Is there a gap in a weighted Motzkin chain?

Each site of an infinite chain has the states |0⟩, |u⟩, |d⟩, and H = Σhᵢ, where hᵢ acts on 2 consecutive sites as P₁ + P₂ + P₃ + P₄, with orthogonal projectors on
P₁: |0u⟩ − 3|u0⟩
P₂: 2|d0⟩ − 3|0d⟩
P₃: 2|00⟩ − 3|ud⟩
P₄: |du⟩
Bound Δ, the infimum of the positive spectrum over all finite defects and domain walls between zero-energy states.

All bounds are rounded outwards (lower ones down, upper ones up). The percentage width comes from the printed bounds, as does the percentage after “at least”, which is rounded down.

The moves conserve the count N(u) − N(d). Up to period 3, the repeating patterns on which no term acts are u and d.

Upper bounds. H maps a finite defect in such patterns only to other shapes and positions of it, and any positive level among these is at least Δ (z is the Bloch phase per step, tried at ±1). A search of hundreds of defects for low levels gave these examples:
- …uuu 0 uuu… only hops, in steps of 1. On it 10H = 10 − 3z − 3z⁻¹. At z = 1 this is 2/5.
- …ddd 0 ddd… only hops, in steps of 1. On it 13H = 13 − 6z − 6z⁻¹. At z = 1 this is 1/13.

On 3 sites, h₁+h₂ splits the strings on which it acts into connected classes:
000 0ud u0d ud0: [[80,−60,0,−60], [−60,103,−39,0], [0,−39,207,−60], [−60,0,−60,130]]/130, characteristic polynomial 10985x⁴ − 43940x³ + 54925x² − 21970x + 162, eigenvalues 0.00751, 0.878, 1.12, 1.99
00u 0u0 u00 uud udu: [[53,−39,0,0,−60], [−39,130,−39,0,0], [0,−39,157,−60,0], [0,0,−60,90,0], [−60,0,0,0,220]]/130, characteristic polynomial (x − 1)(16900x⁴ − 67600x³ + 82979x² − 30758x + 2916), eigenvalues 0.145, 0.401, 1, 1.60, …
00d 0d0 udd d00 dud: [[13,−6,−6,0,0], [−6,13,0,−6,0], [−6,0,9,0,0], [0,−6,0,8,−6], [0,0,0,−6,22]]/13, eigenvalues 0.0856, 0.386, 1, 1.61, …
0uu u0u uu0: [[1,−3,0], [−3,10,−3], [0,−3,9]]/10, eigenvalues 0, 7/10, 13/10
0du d0u du0: [[220,−60,0], [−60,53,−39], [0,−39,247]]/130, characteristic polynomial (x − 2)(130x² − 260x + 49), eigenvalues 0.211, 1.79, 2
0dd d0d dd0: [[9,−6,0], [−6,13,−6], [0,−6,4]]/13, eigenvalues 0, 7/13, 19/13
duu (and 1 more with this spectrum): 1

Lower bounds. Let εₘ be the least nonzero level of m consecutive terms with open ends. Terms more than 1 apart commute, so their products are ≥ 0, and ‖h‖ ≤ 1. Squaring the block and adding its translates, as Knabe did, then gives Δ ≥ (mεₘ − 1)/(m − 1), which no length below makes positive. More flexibly, a semidefinite program makes Σᵢⱼhᵢhⱼ/(m − |i − j|) − γΣhᵢ/m + Y⊗1 − 1⊗Y ≥ 0 on the block, where Y acts on the excited states of m − 1 terms, within each class of strings that they connect. Over all translates Y cancels and only distant products are missing, so H² ≥ γH and Δ ≥ γ.
m | largest matrix | εₘ ≥ | in the class of | unknowns in Y | γ | seconds
2 | 5 | 0.00751 | 000 | 4 | fails (≈ −0.79) | 0.02
3 | 12 | 0.0551 | 0000 | 54 | 0.0585 | 0.05
4 | 30 | 0.0873 | 00ddd | 371 | 0.0769230 | 0.1
5 | 76 | 0.0825 | 00dddd | – | not run | 0.03
6 | 196 | 0.0791 | 00ddddd | – | not run | 0.1

What mattered at m = 4. Each version of that inequality is limited by a worst block state (uncertified), whose products at distance 0, 1, … add up to about the best γ, in units of its energy. With Y = 0 it has 5, 18, 45, 32% of its energy on successive terms, whereas Y forces equal shares.
version | % of its energy in the leading parts of h | products by distance | γ
Y = 0 | P₃: 46, P₄: 38, P₂: 16 | 1.000, −1.217, 0.001, ≈0 | none
no products beyond distance 1 | P₃: 41, P₄: 35, P₂: 21, P₁: 3 | 1.000, −1.242 | none
full | P₂: 100 | 1.0000, −0.9231, ≈0, ≈0 | 0.0769230

So 0.0769230 ≤ Δ ≤ 1/13, a width of under 0.001% of the upper bound. The level ε₆ exceeds Δ by at least 2.8%.